Lowest level of an undecomino with repulsive walls

A B C ·
D E F G
H I J K

In the union of these 11 unit squares, a particle has the energy ∫|∇ψ|² + ∮αψ², so that ∂ψ/∂n + αψ = 0 on the boundary. Here α = 0.5 on every wall. Bound the lowest eigenvalue λ, in the continuum. Also bound s = ∫ψ² over the walls with α = 0.5, for the normalized ground state.

Bounds are rounded outwards (lower ones down, upper ones up). Gaps and the bounds on s come from the printed numbers.

A constant ψ gives λ ≤ (0.5×14)/11 = 7/11. Along a straight run of squares, the energy per unit probability is at least the lowest level of an interval with the same length and end coefficients.

direction | runs | length | α at the ends | level ≥
along x | ABC | 3 | 0.5, 0.5 | 0.2644
along x | DEFG, HIJK | 4 | 0.5, 0.5 | 0.1850
along y | ADH, BEI, CFJ | 3 | 0.5, 0.5 | 0.2644
along y | GK | 2 | 0.5, 0.5 | 0.4267

No square's two runs are cheaper than D's, so slicing gives λ ≥ 0.4494.

From above, try a piecewise bilinear ψ with these corner values:

10 14 14 11  ·
14 19 20 15 10
14 19 20 17 12
10 14 15 13  9

Summed over A to K, ∫|∇ψ|² = (244 + 184 + 250 + 150 + 6 + 106 + 174 + 244 + 156 + 160 + 196)/6 = 935/3 and ∫ψ² = (7432 + 10192 + 8224 + 9876 + 13692 + 11716 + 6648 + 7432 + 10482 + 9586 + 5950)/36 = 50615/18. The integral of ψ² is 6661/3 where α = 0.5. So λ ≤ 25593/50615 ≤ 0.5057.

Hersch's method gives each shared edge its own number p, and adds p∫ψ² over that edge to the energy on one side and −p∫ψ² on the other, which changes nothing in total. Each square then separates into intervals with these Robin coefficients at their ends (α at walls), and λ is at least the lowest square's level. The table gives each interval's two coefficients and its ground state, with rounded constants and coordinates measured within the square, and adds up the exact levels, each rounded down.

square | x ends: ground state | y ends: ground state | level ≥
A | (0.5, −0.158): cos(0.485x − 0.80) | (−0.141, 0.5): cos(0.507y + 0.27) | 0.2356 + 0.2571 = 0.4927
B | (0.158, 0.096): cos(0.498x − 0.31) | (−0.15, 0.5): cos(0.496y + 0.29) | 0.2478 + 0.2458 = 0.4936
C | (−0.096, 0.5): cos(0.559x + 0.17) | (−0.201, 0.5): cos(0.425y + 0.44) | 0.3129 + 0.1803 = 0.4932
D | (0.5, −0.164): cos(0.478x − 0.81) | (0.13, 0.141): cos(0.515y − 0.25) | 0.2280 + 0.2649 = 0.4929
E | (0.164, 0.072): cos(0.479x − 0.33) | (0.12, 0.15): cos(0.514y − 0.23) | 0.2294 + 0.2638 = 0.4932
F | (−0.072, 0.329): cos(0.463x + 0.15) | (0.087, 0.201): cos(0.528y − 0.16) | 0.2146 + 0.2782 = 0.4928
G | (−0.329, 0.5): sin(0.0784(1−x) + 0.16) | (0.053, 0.5): cos(0.698y − 0.076) | 0.0061 + 0.4867 = 0.4928
H | (0.5, −0.169): cos(0.471x − 0.82) | (0.5, −0.13): cos(0.521y − 0.77) | 0.2216 + 0.2709 = 0.4925
I | (0.169, 0.048): cos(0.458x − 0.35) | (0.5, −0.12): cos(0.532y − 0.75) | 0.2097 + 0.2834 = 0.4931
J | (−0.048, 0.24): cos(0.412x + 0.12) | (0.5, −0.087): cos(0.569y − 0.72) | 0.1695 + 0.3239 = 0.4934
K | (−0.24, 0.5): cos(0.359x + 0.59) | (0.5, −0.053): cos(0.604y − 0.69) | 0.1287 + 0.3647 = 0.4934

Hence λ ≥ 0.4925, set by H. Subdividing tightens this. Each row below uses the optimal p on its grid for the lower bound, and Rayleigh–Ritz with piecewise biquadratic functions for the upper one. Graded parts grow as 1:3:5:… from both ends.

parts per side | numbers p | functions | lower | upper | gap/upper | time
1 | 15 | 59 | 0.49316 | 0.49359 | 0.087% | 7 ms
2 equal | 74 | 205 | 0.49342 | 0.49357 | 0.030% | 10 ms
4 graded | 324 | 761 | 0.493509 | 0.493554 | 0.0091% | 30 ms
8 graded | 1352 | 2929 | 0.493540 | 0.493553 | 0.0026% | 90 ms
16 graded | 5520 | 11489 | 0.4935495 | 0.4935526 | 0.00063% | 0.4 s

If α = 0.5 is changed to β, the old ground state shows that the new level is at most 0.4935526 + (β − 0.5)s.

β | lower | upper | hence
0.25 | 0.27858 | 0.27860 | s ≤ 0.860
0.45 | 0.45469 | 0.45471 | s ≤ 0.778
0.55 | 0.53058 | 0.53060 | s ≥ 0.740
0.75 | 0.66273 | 0.66276 | s ≥ 0.676

The best biquadratic trial state has s = 0.759, with 30.9% along the bottom of HIJK, 22.6% along the top of ABC, 21.9% along the left of ADH, 10.6% along the right of GK and 14.0% along the other two.